Casimir bounds for spins 2 on a 14-site fragment of the honeycomb lattice

All 14 sites have spin s = 2. H = Σ J Sᵢ·Sⱼ over 15 bonds:
J = 1 on 1–2, 2–4, 3–4, 3–5, 4–6, 5–7, 6–8, 7–8, 7–9, 8–10, 9–11, 10–12, 11–12, 12–13, 13–14
Bound E₀, the lowest of its 6.1×10⁹ energies, by splitting H into solvable pieces.

Bounds are rounded outwards (lower ones down, upper ones up). Gaps, the slack and its shares come from the printed numbers.

If H is a sum of pieces, E₀ is at least the sum of their lowest eigenvalues. S(A) sums the spins on the sites A, so S(A)² = Σ s(s+1) + 2Σ Sᵢ·Sⱼ. Two such spins of sizes a and b, coupled to c (written a ⊗ b → c), have S(A)·S(B) = [c(c+1) − a(a+1) − b(b+1)]/2. Images are under (1 14)(2 13)(3 11)(4 12)(5 9)(6 10).

Minimizing each bond, E₀ ≥ −15×2×(2 + 1) = −90. That would need S₄·S(2,3,6) = −3×6 = −18, below its minimum −14.

A star is a site with some of its neighbours. A linear program shares the couplings among stars:
  S₈·S(6,7,10) ≥ −2×(6 + 1) = −14
  S₂·S(1,4) ≥ −2×(4 + 1) = −10; likewise S₁₃·S(12,14)
  S₄·S(3,6) ≥ −2×(4 + 1) = −10; likewise S₁₂·S(10,11)
  S₅·S(3,7) ≥ −2×(4 + 1) = −10; likewise S₉·S(7,11)
So E₀ ≥ −14 − 2×10 − 2×10 − 2×10 = −74.

Any state's mean energy bounds E₀ from above. A collinear state with 2, 3, 6, 7, 10, 11, 13 down satisfies every bond and gives −15×4 = −60. In a coupled state Sᵢ acts as gᵢS(A) (projection theorem), with g = 1 at first. Joining A to B adds the energy K times the product S(A)·S(B), where K = Σ J gᵢgⱼ over the bonds between them:
  Align S(1,4) to 4: g = 1/2.
  Align S(3,6) to 4: g = 1/2.
  Align S(5,8) to 4: g = 1/2.
  Align S(7,10) to 4: g = 1/2.
  Align S(12,14) to 4: g = 1/2.
  S(1,4) with S₂, 4 ⊗ 2 → 2: product (6 − 20 − 6)/2 = −10, K = 2×1×(1/2) = 1, energy −10; g scales by (20 − 10)/6 = 5/3 and −2/3.
  S(1,2,4) with S(3,6), 2 ⊗ 4 → 2: product (6 − 6 − 20)/2 = −10, K = 2×1×(1/2)×(5/6) = 5/6, energy −25/3; g scales by (6 − 10)/6 = −2/3 and 5/3.
  S(1,2,3,4,6) with S(7,10), 2 ⊗ 4 → 6: product (42 − 6 − 20)/2 = 8, K = 0, energy 0; g scales by (6 + 8)/42 = 1/3 and 2/3.
  S(1,2,3,4,6,7,10) with S(5,8), 6 ⊗ 4 → 2: product (6 − 42 − 20)/2 = −28, K = 2×1×(5/18)×(1/2) + 3×1×(1/3)×(1/2) = 7/9, energy −196/9; g scales by (42 − 28)/6 = 7/3 and −4/3.
  S(1…8,10) with S₁₁, 2 ⊗ 2 → 4: product (20 − 6 − 6)/2 = 4, K = 0, energy 0; g scales by 1/2 and 1/2.
  S(1…8,10,11) with S₉, 4 ⊗ 2 → 2: product (6 − 20 − 6)/2 = −10, K = 1×(7/18) + 1×(1/2) = 8/9, energy −80/9; g scales by (20 − 10)/6 = 5/3 and −2/3.
  S(1…11) with S₁₃, 2 ⊗ 2 → 4: product (20 − 6 − 6)/2 = 4, K = 0, energy 0; g scales by 1/2 and 1/2.
  S(1…11,13) with S(12,14), 4 ⊗ 4 → 0: product (0 − 20 − 20)/2 = −20, K = 1×(35/108)×(1/2) + 1×(5/12)×(1/2) + 2×1×(1/2)×(1/2) = 47/54, energy −470/27.
So E₀ ≤ −10 − 25/3 − 196/9 − 80/9 − 470/27 = −1793/27, with S = 0.

method | certified E₀ | relative gap to −70.015
15 bonds | ≥ −90.000 | 29%
+ 24 stars | ≥ −74.000 | 5.7%
+ mixtures of S(A)², S(B)², S(A)·S(B) on pairs, ≤ 6 connected sites, stars or bicliques (0.2 s) | ≥ −74.000 | 5.7%
SDP, ⟨O†O⟩ ≥ 0 for O linear in the spins (49 moments, <0.1 s) | ≥ −90.001 | 29%
SDP, O quadratic (2177 moments, 5 s) | ≥ −70.281 | 0.38%
collinear | ≤ −60.000 | 14%
coupled | ≤ −66.407 | 5.2%
matrix-product state (80 multiplets kept, S = 0, 2 s) | ≤ −70.015 | 0

Uncertified ⟨Sᵢ·Sⱼ⟩, averaged over images, in the matrix-product state (coupled state in brackets): −5.36 (−5.00) on 1–2, −4.30 (−5.00) on 2–4, −4.53 (−4.17) on 3–4, −4.92 (−4.44) on 3–5, −4.61 (−3.70) on 4–6, −4.55 (−4.28) on 5–7, −4.59 (−4.28) on 6–8, −4.31 (−4.67) on 7–8. The last split's slack, −70.015 + 74 = 3.985, divides among its pieces by how far their means in that state (from unrounded correlations) exceed their minima:
piece | mean | minimum | share with images
S₄·S(3,6) | −9.14 | −10 | 43%
S₅·S(3,7) | −9.47 | −10 | 27%
S₂·S(1,4) | −9.66 | −10 | 17%
S₈·S(6,7,10) | −13.49 | −14 | 13%